Bounds on an excitation energy: 5 electrons in 4 orbitals of the radical [CH2]C=N[SiH3] with its C1–C2 bond stretched to 2.10 Å

The radical C₂H₆NSi (SMILES [CH2]C=N[SiH3], with its heavy atoms numbered from the left), with its C1–C2 bond stretched from 1.37 to 2.10 Å. We keep 5 electrons in 4 localized ROHF/6-31G orbitals of the doublet, and freeze the other 34. Filled in the mean field: 1 = sp(N), 2 = σ(C1–C2). Half filled: 3 = p(C1). Empty: 4 = σ*(C1–C2).
H = Σ h_pq E_pq + ½ Σ (pq|rs) (E_pq E_rs − δ_qr E_ps), where E_pq = a†_p↑ a_q↑ + a†_p↓ a_q↓. It is defined by these rounded integrals, in millihartree, with h_pq = h_qp and (pq|rs) = (qp|rs) = (rs|pq). Any others are small, and are set to zero.
h11 = −1859, h22 = −1898, h33 = −1508, h44 = −1549, h12 = −52, h24 = 4
(11|11) = 692, (11|22) = 250, (11|33) = 181, (11|44) = 281, (22|22) = 523, (22|33) = 395, (22|44) = 507, (33|33) = 553, (33|44) = 409, (44|44) = 529
(12|12) = 5, (13|13) = 1, (14|14) = 23, (23|23) = 26, (24|24) = 155, (34|34) = 22
(11|12) = 12, (11|14) = 81, (11|24) = −50, (22|12) = −2, (22|14) = −37, (22|24) = −11, (33|12) = −21, (33|14) = −34, (33|24) = 120, (44|12) = −1, (44|14) = −34, (44|24) = −9
(12|14) = 1, (12|24) = −24, (13|23) = −4, (13|34) = −4, (14|24) = −7, (23|34) = 22

How far is the third doublet level of one symmetry above the first, and what is that state made of? Answer with proved bounds. The answer is for this Hamiltonian, not the real molecule. The exact low levels and their states were computed first, by diagonalization. No proof relies on them, but they were used to pose the problem, and help to choose the symmetry, where to start, which bounds to try or keep and when to stop. A ket such as |2udu⟩ is the normalized, spin-adapted configuration with those occupations n1, n2, …, where u and d are single electrons that raise and lower the running spin by ½ (Condon–Shortley phases, creators in orbital order). Numbers are shown rounded, so 0.00 need not be exactly zero, and bounds are rounded outwards. Any number whose inputs aren't all shown comes from unrounded values, and a list of the lowest or largest may stop within a tie.

Setting up
Every term of H conserves the parity of n3. E₁ ≤ E₂ ≤ … are the levels of H on the 9 doublet configurations of 5 electrons with n3 odd.
Measure energies from ⟨22u0|H|22u0⟩ = 2h11 + 2h22 + h33 + (11|11) + (22|22) + 4(11|22) + 2(11|33) + 2(22|33) − 2(12|12) − (13|13) − (23|23) = −2·1859 − 2·1898 − 1508 + 692 + 523 + 4·250 + 2·181 + 2·395 − 2·5 − 1 − 26 = −5692. The mean field of |22u0⟩, F_pq = h_pq + Σ_r n_r [(pq|rr) − ½(pr|rq)], has F11 = −491.5, F22 = −498, F33 = −106.5, F44 = 247 and F12 = −61, with the rest at most 1 in size.
The lowest diagonal energies:
  |22u0⟩ at 0
  ⟨2udu|H|2udu⟩ = F44 − F22 − (22|44) + 1.5(23|23) + ½(24|24) = 247 + 498 − 507 + 1.5·26 + ½·155 = 354.5 (σ → σ*)
  ⟨u2du|H|u2du⟩ = F44 − F11 − (11|44) + 1.5(13|13) + ½(14|14) = 247 + 491.5 − 281 + 1.5 + ½·23 = 470.5 (sp(N) → σ*)

A lower bound on E₄
A short sum of squares and the bootstrap with a penalty were tried first, but gave no gap wide enough to keep. Bounds on E₄, E₅, E₆ and E₇ were sought with four model spaces from a greedy search, and the one below was picked for a wide gap, favouring fewer states to follow. Gershgorin's theorem, with positive weights w, comes from a square (w_g c_f ± w_f c_g)² in the amplitudes of each two coupled configurations. Outside a chosen model space, it puts H above the diagonal matrix G_f = H_ff − R_f/w_f, with R_f = Σ |H_fg| w_g over the others outside. If the model space has m configurations, then by min-max level m + 1 is at least the lowest row G_f.
Take |22u0⟩, |2udu⟩, |u2ud⟩, |u2du⟩ and |2uud⟩ as the model space. Equal weights give:
  |20u2⟩: 824 − (76 to |udu2⟩ + 5 to |02u2⟩ + 4.9 to |uud2⟩) = 738
  |udu2⟩: 869.5 − (96 to |02u2⟩ + 76.4 to |20u2⟩ + 22 to |uud2⟩) = 675
  |uud2⟩: 886.5 − (22 to |udu2⟩ + 4.9 to |20u2⟩ + 4.9 to |02u2⟩) = 855
  |02u2⟩: 1620 − (96 to |udu2⟩ + 5 to |20u2⟩ + 4.9 to |uud2⟩) = 1514
So E₆ ≥ 675. Ten targets for unequal weights were also tried in the fold below, but gain little or nothing.
Let i and j run over a model space, and on the span of the other configurations let H be at least a diagonal matrix with entries b_f > e. Completing the square in their amplitudes folds them into the effective Hamiltonian M_ij = H_ij − Σ_f H_if H_fj/(b_f − e) (Löwdin's partitioning). As H − e has no more negative eigenvalues than M − e, and M falls as e rises, level k is at least the lesser of e and M's k-th eigenvalue.
Fold into |22u0⟩, |2udu⟩, |u2ud⟩, |u2du⟩ and |2uud⟩, with b_f = G_f and e = 495. This e is a round value near the best one, which was found numerically. The largest terms:
  |20u2⟩: couplings 155, −25, −29, −17, 9.8; H_ff = 824, b_f − e = 243
  |uud2⟩: couplings 0, 17, 6, 28, −6; H_ff = 886.5, b_f − e = 360
  |udu2⟩: couplings 9.9, 10, 26, 37, 24; H_ff = 869.5, b_f − e = 180
  |02u2⟩: couplings 23, 0.71, 140, 86, 1.2; H_ff = 1620, b_f − e = 1019
Then:
  M11 = 0 − 155²/243 − 9.9²/180 − 23²/1019 = −100
  M22 = 354.5 − 25²/243 − 17²/360 − 10²/180 − … = 350
  M33 = 513.5 − 140²/1019 − 26²/180 − 29²/243 − … = 487
  M44 = 470.5 − 37²/180 − 86²/1019 − 28²/360 − … = 452
  M34 = 1 − 140·86/1019 − 26·37/180 − 29·17/243 + … = −19
M's lower triangle:
  |22u0⟩: −100
  |2udu⟩: 38, 350
  |u2ud⟩: 18, −11, 487
  |u2du⟩: 3, 47, −19, 452
  |2uud⟩: −22, 115, 51, −10, 476
Its eigenvalues are −106, 272, 437, 498 and 564. So E₄ ≥ 495.

Trial states for E₁, E₂ and E₃
The eigenvalues θ₁ ≤ θ₂ ≤ … of H in a trial space of selected configurations (Ritz values) bound the levels from above. Their unit vectors φ_k, with the largest coefficient positive, have residuals r_k = (H − θ_k)φ_k outside that space. Select |22u0⟩, |2udu⟩, |u2ud⟩, |u2du⟩ and |2uud⟩, and follow three states. Their matrix's lower triangle:
  |22u0⟩: 0
  |2udu⟩: 23, 354.5
  |u2ud⟩: 3.7, −6.1, 513.5
  |u2du⟩: −3.5, 52.5, 0.87, 470.5
  |2uud⟩: −15, 115.2, 53.5, −6.06, 479.5
Then θ = (−2.8, 272.7, 465.9) and |r|² = (25200, 300, 19000). Here φ₁ = 1.00|22u0⟩ − 0.08|2udu⟩ + 0.05|2uud⟩ + 0.02|u2du⟩ + …; φ₂ = 0.82|2udu⟩ − 0.49|2uud⟩ − 0.23|u2du⟩ + 0.13|u2ud⟩ + …; φ₃ = 0.76|u2du⟩ + 0.47|u2ud⟩ − 0.44|2uud⟩ − 0.12|2udu⟩ + …. Lehmann's bound is Temple's for m states at once. If level m + 1 is at least β > θ_m, then levels 1 to m are at least the eigenvalues, in order, of the matrix L_kl = θ_k δ_kl − r_k·r_l/√((β − θ_k)(β − θ_l)). With β = 495, L11 = −2.75 − 25250/498 = −53.5, L22 = 272.7 − 300/222 = 271, L33 = 465.93 − 19000/29.1 = −187, L12 = 1690/√(498·222) = 5.1, L13 = 1020/√(498·29.1) = 8.5 and L23 = −365/√(222·29.1) = −4.5. Its eigenvalues give E₁ ≥ −188, E₂ ≥ −54 and E₃ ≥ 271. From here, aim for a window of at most 20 on E₃ − E₁.
Large residuals:
  |20u2⟩: H_ff = 824, r₁ = 0.995·155 + 0.082·25 + 0.052·9.8 + 0.013·29 + … = 157, r₂ = −10, r₃ = −27
  |uud2⟩: H_ff = 886.5, r₁ = −1.3, r₂ = 12, r₃ = 0.76·27.7 + 0.47·6 + 0.44·6 − 0.12·17 = 24
  |udu2⟩: H_ff = 869.5, r₁ = 11, r₂ = −7.9, r₃ = 0.76·37 + 0.47·26 − 0.44·24 − 0.12·10 + … = 28
  |02u2⟩: H_ff = 1620, r₁ = 23, r₂ = 0.28, r₃ = 0.76·86 + 0.47·140 − 0.44·1.2 + 0.0058·23 + … = 130
This step's goal is to bring the window on E₃ below 9.2. Steps of up to three configurations were tried, but the best of each size falls short of that, so settle for a smaller one. Add |02u2⟩, the best one of these for the windows on E₁ and E₃. Then θ = (−3.1, 272.7, 450.2) and |r|² = (24700, 300, 3160). With β = 495, L11 = −3.07 − 24700/498 = −53, L22 = 272.7 − 300/222 = 271, L33 = 450.2 − 3160/44.8 = 380, L12 = 1710/√(498·222) = 5.1, L13 = 4220/√(498·44.8) = 28 and L23 = −250/√(222·44.8) = −2.5. Its eigenvalues give E₁ ≥ −55, E₂ ≥ 271 and E₃ ≥ 381. Instead, |20u2⟩ gives θ = (−31.6, 272.5, 464.2), |r|² = (944, 217, 18500), E₁ ≥ −142, E₃ ≥ 271; |udu2⟩ gives θ = (−2.9, 272.6, 463.9), |r|² = (25500, 249, 20100), E₁ ≥ −184, E₃ ≥ 271.
Large residuals:
  |20u2⟩: H_ff = 824, r₁ = 157, r₂ = −10, r₃ = −30
  |uud2⟩: H_ff = 886.5, r₁ = −1.2, r₂ = 12, r₃ = 23
  |udu2⟩: H_ff = 869.5, r₁ = 12, r₂ = −7.9, r₃ = 41
This step's goal is to bring the window on E₃ below 9.2. Steps of up to two configurations were tried, but the best of each size falls short of that. Add |20u2⟩ and |udu2⟩, the best two of these for the windows on E₁ and E₃. Then θ = (−32.5628, 272.3780, 444.6258) and |r|² = (3.03, 126, 694). With β = 495, L11 = −32.56282 − 3.03/528 = −32.5686, L22 = 272.3780 − 126/223 = 271.81, L33 = 444.62584 − 694/50.37 = 430.85, L12 = 19.6/√(528·223) = 0.057, L13 = 45.8/√(528·50.37) = 0.28 and L23 = −296/√(223·50.37) = −2.8. Its eigenvalues give E₁ ≥ −32.5688, E₂ ≥ 271.76 and E₃ ≥ 430.8. Choosing by |r₂| gives θ = (−31.861, 272.292, 446.780), |r|² = (623, 69.1, 1460), E₁ ≥ −33.125, E₃ ≥ 416.56.

Result
E₃ lies in [430.8, 444.6259] and E₁ lies in [−32.5688, −32.5628]. So the excitation energy, E₃ − E₁, is between 430.8 + 32.5628 = 463.3628 and 444.6259 + 32.5688 = 477.1947, or in [12.60, 12.99] eV. Diagonalization gives E₃ − E₁ = 475.6 (computed).

The state of E₃
Here φ₁ = 0.98|22u0⟩ − 0.18|20u2⟩ − 0.09|2udu⟩ + 0.05|2uud⟩ + …; φ₂ = 0.82|2udu⟩ − 0.49|2uud⟩ − 0.23|u2du⟩ + 0.13|u2ud⟩ + …; φ₃ = 0.71|u2du⟩ + 0.58|u2ud⟩ − 0.36|2uud⟩ − 0.13|02u2⟩ + …. As E₂ ≤ 272.378 and E₄ ≥ 495, every other level is at least 50.3 from θ₃. The part of φ₃ on those levels is then at most |r| over that distance, so φ₃ is within arcsin(26.34/50.37) = 0.56 radians of the true state. Angles obey the triangle inequality, so in the true state these configurations have the weights:
  |u2du⟩: cos²(arccos 0.708 ± 0.56), in [0.05, 0.96]
  |u2ud⟩: cos²(arccos 0.576 ± 0.56), in [0.00, 0.86]
  |2uud⟩: cos²(arccos 0.356 ± 0.56), in [0.00, 0.64]

A second case: 5 electrons in 4 orbitals of the radical [CH2]C=N[SiH3] with its C1–C2 bond stretched to 2.95 Å

The radical C₂H₆NSi (SMILES [CH2]C=N[SiH3], with its heavy atoms numbered from the left), with its C1–C2 bond stretched from 1.37 to 2.95 Å. We keep 5 electrons in 4 atom-centred combinations of ROHF/6-31G orbitals of the doublet, and freeze the other 34. They are 1 = sp(N), 2 = sp(C1→C2), 3 = sp(C2→C1), 4 = p(C1).
Now H has these integrals:
h11 = −1794, h22 = −1462, h33 = −1503, h44 = −1326, h12 = 7, h13 = −87, h23 = −33
(11|11) = 744, (11|22) = 170, (11|33) = 303, (11|44) = 139, (22|22) = 561, (22|33) = 251, (22|44) = 493, (33|33) = 603, (33|44) = 203, (44|44) = 566
(12|12) = 2, (13|13) = 3, (23|23) = 6, (24|24) = 37, (34|34) = 1
(11|12) = 9, (11|13) = −1, (11|23) = −17, (22|12) = 7, (22|13) = −6, (22|23) = −9, (33|12) = 3, (33|13) = −8, (33|23) = −13, (44|12) = 6, (44|13) = −5, (44|23) = −11
(12|13) = −1, (12|23) = −1, (13|23) = −1

How far is the third doublet level of one symmetry above the first, and what is that state made of? Answer with proved bounds. Again the exact levels and states were used to pose the problem, and help to choose the symmetry, where to start, which bounds to try or keep and when to stop.

Setting up
Every term of H conserves the parity of n4. E₁ ≤ E₂ ≤ … are the levels of H on the 9 doublet configurations of 5 electrons with n4 odd.
Measure energies from ⟨2udu|H|2udu⟩ = −4982. The mean field of |2udu⟩ has F11 = −440.5, F22 = −121, F33 = −148, F44 = −88, F12 = 29, F13 = −102.5 and F23 = −88.
The lowest diagonal energies:
  |2udu⟩ at 0
  ⟨2uud|H|2uud⟩ = −2(23|23) + (24|24) + (34|34) = −2·6 + 37 + 1 = 26
  ⟨ud2u|H|ud2u⟩ = F33 − F11 + ½(33|33) − (11|33) + 1.5(12|12) + ½(13|13) − 1.5(23|23) = −148 + 440.5 + ½·603 − 303 + 1.5·2 + ½·3 − 1.5·6 = 286.5 (sp(N) → sp(C2→C1))
  |202u⟩ at 298, |uu2d⟩ at 319.5

A lower bound on E₄
Onsager's argument, a short sum of squares and the bootstrap with a penalty were tried first, without success. Bounds on E₄, E₅, E₆ and E₇ were sought with four model spaces from a greedy search, and the one below was picked for a wide gap, favouring fewer states to follow.
Take |2udu⟩, |2uud⟩, |u2du⟩ and |ud2u⟩ as the model space. To reach a target t, start at w = 1 and keep raising each weight to the first whole number above R_f/(H_ff − t).
Take the target t = 270, the best for the fold below of ten that were tried, each raised by bisection as far as limited weights allow. One row falls short, needing 83/49.5 = 1.7 for |uu2d⟩. The weights settle at 7 for |uu2d⟩; 4 for |u2ud⟩; 1 elsewhere. For example:
  |uu2d⟩: 319.5 − (83·4 to |u2ud⟩)/7 = 272
  |u2ud⟩: 421.5 − (83·7 to |uu2d⟩)/4 = 276
Fold into |2udu⟩, |2uud⟩, |u2du⟩ and |ud2u⟩, with b_f = G_f and e = 265. This e is a round value near the best one, which was found numerically. The largest terms:
  |220u⟩: couplings −122, 0, −147, 1.4; H_ff = 352, b_f − e = 78
  |202u⟩: couplings −127, 0, 1.4, 41; H_ff = 298, b_f − e = 25
  |u2ud⟩: couplings 0, −32, −0.87, 0; H_ff = 421.5, b_f − e = 11
  |uu2d⟩: couplings 0, −107, 0, −32; H_ff = 319.5, b_f − e = 7.1
  |022u⟩: couplings 1.4, 0, −157, 38; H_ff = 1236, b_f − e = 966
Then:
  M11 = 0 − 127.3²/25 − 121.6²/78 − 1.4²/966 = −838
  M22 = 26 − 107²/7.07 − 32²/11.25 = −1684
  M33 = 426.5 − 147²/78 − 157²/966 − 1.4²/25 − … = 124
  M44 = 286.5 − 32²/7.1 − 41²/25 − 38²/966 − … = 72
  M24 = 0 − 107·32.04/7.07 = −485
M's lower triangle:
  |2udu⟩: −837.6
  |2uud⟩: 31, −1684
  |u2du⟩: −256, −2, 123.5
  |ud2u⟩: 316, −485, 88, 72
Its eigenvalues are −1823, −969, 186 and 280. So E₄ ≥ 265.

Trial states for E₁, E₂ and E₃
Select |2udu⟩, |2uud⟩, |u2du⟩ and |ud2u⟩, and follow three states. Their matrix's lower triangle:
  |2udu⟩: 0
  |2uud⟩: 31.18, 26
  |u2du⟩: −34, 0, 426.5
  |ud2u⟩: 105, 0, 81, 286.5
Then θ = (−52.5, 36.43, 291.12) and |r|² = (34000, 14500, 10900). Here φ₁ = 0.88|2udu⟩ − 0.35|2uud⟩ − 0.30|ud2u⟩ + 0.11|u2du⟩; φ₂ = 0.94|2uud⟩ + 0.31|2udu⟩ − 0.15|ud2u⟩ + 0.06|u2du⟩; φ₃ = 0.84|ud2u⟩ − 0.41|u2du⟩ + 0.35|2udu⟩ + 0.04|2uud⟩. With β = 265, which isn't above θ₃, there's no bound yet.
Large residuals:
  |220u⟩: H_ff = 352, r₁ = −0.88·122 − 0.11·147 − 0.30·1.4 = −124, r₂ = −47, r₃ = 19
  |202u⟩: H_ff = 298, r₁ = −0.88·127 − 0.30·41 + 0.11·1.4 = −124, r₂ = −46, r₃ = −11
  |uu2d⟩: H_ff = 319.5, r₁ = 47, r₂ = −0.936·107 + 0.15·32 = −95, r₃ = −31
  |022u⟩: H_ff = 1236, r₁ = −28, r₂ = −14, r₃ = 0.41·157 + 0.84·38 + 0.35·1.4 = 97
Add |220u⟩ and |202u⟩, the best two of these for the windows on E₁, E₂ and E₃. Then θ = (−126.3, 29.9, 251.8) and |r|² = (1900, 11700, 8780). With β = 265, L11 = −126.26 − 1900/391 = −131, L22 = 29.9 − 11660/235 = −19.7, L33 = 251.82 − 8780/13.18 = −414, L12 = 2640/√(391·235) = 8.7, L13 = −3340/√(391·13.18) = −47 and L23 = −152/√(235·13.18) = −2.7. Its eigenvalues give E₁ ≥ −422, E₂ ≥ −125 and E₃ ≥ −19. Choosing by |r₂| gives θ = (−95.1, 0.5, 273.7), |r|² = (14900, 1650, 13100), no bound. Choosing by |r₃| gives θ = (−60.9, 9.5, 270.5), |r|² = (25900, 9390, 1460), no bound. From here, aim for a window of at most 10 on E₃ − E₁.
Large residuals:
  |u2ud⟩: H_ff = 421.5, r₁ = 5.4, r₂ = −32, r₃ = 0.38
  |uu2d⟩: H_ff = 319.5, r₁ = 27, r₂ = −103, r₃ = 8.0
  |022u⟩: H_ff = 1236, r₁ = −33, r₂ = −11, r₃ = −93
Add |022u⟩, the best one of these for the windows on E₁ and E₃. Then θ = (−127.11, 29.79, 242.09) and |r|² = (779, 11500, 120). With β = 265, L11 = −127.11 − 779/392 = −129.10, L22 = 29.79 − 11500/235 = −19, L33 = 242.09 − 120.46/22.9 = 236.8, L12 = 2980/√(392·235) = 9.8, L13 = −303/√(392·22.9) = −3.2 and L23 = 1144/√(235·22.9) = 15.6. Its eigenvalues give E₁ ≥ −130.03, E₂ ≥ −20 and E₃ ≥ 237.7. Instead, |u2ud⟩ gives θ = (−126.3, 27.4, 251.8), |r|² = (1840, 9270, 8780), E₁ ≥ −421.7, E₃ ≥ −11.1; |uu2d⟩ gives θ = (−128.25, −2.6, 251.2), |r|² = (1100, 127, 9220), E₁ ≥ −422.0, E₃ ≥ −2.5.

Result
The states that were shown but not kept give E₁ ≤ −128.2.
E₃ lies in [237.7, 242.09] and E₁ lies in [−130.03, −128.2]. So the excitation energy, E₃ − E₁, is between 237.7 + 128.2 = 365.9 and 242.09 + 130.03 = 372.12, or in [9.95, 10.13] eV. Diagonalization gives E₃ − E₁ = 369.4 (computed).

The state of E₃
Here φ₁ = 0.85|2udu⟩ − 0.28|ud2u⟩ + 0.28|202u⟩ + 0.26|220u⟩ + …; φ₂ = 0.98|2uud⟩ + 0.12|2udu⟩ − 0.08|ud2u⟩ + 0.07|220u⟩ + …; φ₃ = 0.60|u2du⟩ + 0.57|220u⟩ − 0.45|202u⟩ − 0.24|2udu⟩ + …. As E₂ ≤ 29.79 and E₄ ≥ 265, every other level is at least 22.9 from θ₃. The part of φ₃ on those levels is then at most |r| over that distance, so φ₃ is within arcsin(10.975/22.91) = 0.5 radians of the true state. Angles obey the triangle inequality, so in the true state these configurations have the weights:
  |u2du⟩: cos²(arccos 0.599 ± 0.5), in [0.02, 0.83]
  |220u⟩: cos²(arccos 0.566 ± 0.5), in [0.01, 0.80]
  |202u⟩: cos²(arccos 0.448 ± 0.5), in [0.00, 0.68]